Weighted cluster bounds for the Hubbard model with correlated hopping on the square lattice with diagonal bonds at n = 1/2

Spin-½ electrons move on an infinite two-dimensional lattice. The bond vectors, in the lattice basis, are of two types:
  α (sides): (1,0), (0,1), with t = 1, κ = −0.5
  β (diagonals): (1,1), (1,−1), with t = −0.5, κ = 0.25
Each site has eight bonds.

  H = Σ_bonds [−t T_ij + κ(X_ij + X_ji)] + Σ_sites U d_i,

with T_ij = Σ_σ (c†_iσ c_jσ + h.c.), n_i = n_i↑ + n_i↓, d_i = n_i↑ n_i↓ and X_ij = Σ_σ (c†_iσ c_jσ + h.c.) n_i,−σ. Here U = 8. There are n = 1/2 electrons per site, and e is the ground-state energy per site. How well do clusters of 2 to 8 sites bound e from below?

Bounds are rounded outwards (lower ones down, upper ones up), and levels are rounded down unless marked “about”; a tiny safety margin can shift even round values. Unless stated otherwise, gaps and percentages come from the printed numbers.

Single bonds. Sharing each site's terms equally among its bonds writes H − μ Σ n_i, with μ = −5, as a sum of two-site operators h.
  α, 2 per cell: h = −T_12 − 0.5(X_12 + X_21) + (d_1 + d_2) + 0.625(n_1 + n_2). Its covalent and even ionic singlets form [[1.25, −3], [−3, 2.25]]. With N = 0 to 4 electrons the lowest levels are 0, −0.375, 1.75 − 0.5√37 ≥ −1.2914, 0.875 and 4.5.
  β, 2 per cell: h = 0.5 T_12 + 0.25(X_12 + X_21) + (d_1 + d_2) + 0.625(n_1 + n_2). Its covalent and even ionic singlets form [[1.25, 1.5], [1.5, 2.25]]. The levels are 0, 0.125, 1.75 − 0.5√10 ≥ 0.1688, 1.875 and 4.5.
A cell has ⟨Σ n_i⟩ = 0.5, so e ≥ 2 × (−1.2914) + 2 × (0) − 5 × 0.5 = −5.0828.

Upper bounds come from trial states. Uncorrelated sites, filled at random so as to minimize just the on-site terms, have energy 0. A Hartree–Fock state (local spins up to 0.25, a net spin of 0.25 per site) gives e ≤ −0.8601. Separate strips holding 3/4 of the bonds, in matrix-product states of bond dimension 50, give e ≤ −0.8118. A gap is the distance from a lower bound to −0.8601, relative to the energy 0.8601 gained over the uncorrelated sites.

Anderson's clusters. Averaging a ground state over the lattice's symmetries keeps its energy and gives equivalent terms equal means. So if a cluster operator h has the same total coefficient, for each type of term, as one cell of H − μ Σ n_i, then e − 0.5μ = ⟨h⟩, which is at least the lowest level λ of h over all sectors of particle number and Sᶻ. Each bound has its own best μ, and a cluster's means refer to a mixture of the lowest states of h with the right density. The table gives the lower bound on e when each total is shared equally, and when the shares are optimized. Sites are named by position, so 10 is the site at (1,0).
row | sites | shape | bonds | largest sector | equal weights | optimized | gap | seconds
(a) | 00 01 10 | triangle | 2α 1β | 9 | −1.5001 | −1.5001 | 74% | <0.1
(b) | 00 01 10 11 | complete graph | 4α 2β | 36 | −1.0001 | −1.0001 | 16% | <0.1
(c) | 00 01 02 10 11 | five triangles | 5α 3β | 100 | −1.4036 | −1.0001 | 16% | 0.4
(d) | 00 01 02 10 11 12 | eight triangles | 7α 4β | 400 | −1.2366 | −1.0001 | 16% | 0.5
(e) | 01 02 10 11 12 20 21 | ten triangles | 8α 6β | 1225 | −1.2029 | −1.0001 | 16% | 2
(f) | 00 01 02 10 11 12 21 | ten triangles | 8α 6β | 1225 | −1.2032 | −1.0001 | 16% | 2
(g) | 00 01 02 10 11 12 20 21 | 13 triangles | 10α 7β | 4900 | −1.1339 | −1.0001 | 16% | 13
With equal weights (c), (d), (e), (f) and (g) each lose to some smaller cluster.

Number the sites as listed, from 1. Row (d) has bonds α 12 14 23 25 36 45 56, β 15 24 26 35. In its certificate, at μ = −2, h is the sum over rows of the coefficient times the average of the operators.
operators | equal share | mean at equal shares (uncertified) | optimized coefficient, rounded
T_ij on α bonds, total −2:
  T_12, T_23, T_45, T_56 | 4/7 | 0.99 | −1
  T_14, T_36 | 2/7 | −0.21 | −0.5
  T_25 | 1/7 | −0.50 | −0.5
d_i, total 8:
  d_1, d_3, d_4, d_6 | 2/3 | 0.01 | 5.27
  d_2, d_5 | 1/3 | 0.05 | 2.73
X_ij on α bonds, total −2:
  X_12, X_32, X_45, X_65 | 2/7 | 0.13 | −0.63
  X_14, X_36, X_41, X_63 | 2/7 | −0.04 | −0.63
  X_21, X_23, X_54, X_56 | 2/7 | 0.26 | −0.37
  X_25, X_52 | 1/7 | −0.17 | −0.37
X_ij on β bonds, total 1:
  X_15, X_35, X_42, X_62 | 1/2 | −0.06 | 0.63
  X_24, X_26, X_51, X_53 | 1/2 | −0.11 | 0.37
n_i, total 2:
  n_1, n_3, n_4, n_6 | 2/3 | 0.42 | 1
  n_2, n_5 | 1/3 | 0.67 | 1
The terms that leave no choice add (T_15 + T_24 + T_26 + T_35)/4.
With 0, 1, 2, … electrons the lowest levels are about 0.000, 0.000, 0.000, 0.000, 0.000, 0.14, 0.30, 0.88, 1.43, 2.93, 4.80, 8.12, 12.00. The proved minimum gives e ≥ −0.0001 − 2 × 0.5 = −1.0001. Equal weights let ⟨T_12⟩ exceed ⟨T_25⟩ by 1.49, and the optimum brings both to about 0.40.

Reweighting (d) gains 0.2365, or 63% of its gap at equal weights. By the unrounded bounds of separate runs, reweighting only T_ij gives 80% of that gain, only X_ij gives 55%, only n_i gives 8% and only d_i gives 8%. Reweighting all but T_ij gives 60%, all but X_ij gives 98%, all but n_i gives 81% and all but d_i gives over 99%.

The gap 0.1400 of (d) splits among the terms of H by the difference of their uncertified means:
term | coefficient per site | mean in the bound | in the best trial state | part of the gap
T_ij on α bonds | −2 | 0.403 | 0.388 | 0.030
T_ij on β bonds | 1 | −0.195 | −0.085 | 0.110
Three smaller terms, not listed, make up next to nothing.

Result: −1.0001 ≤ e ≤ −0.8601, a gap of 16%. The lower bound comes from row (d), as worked above.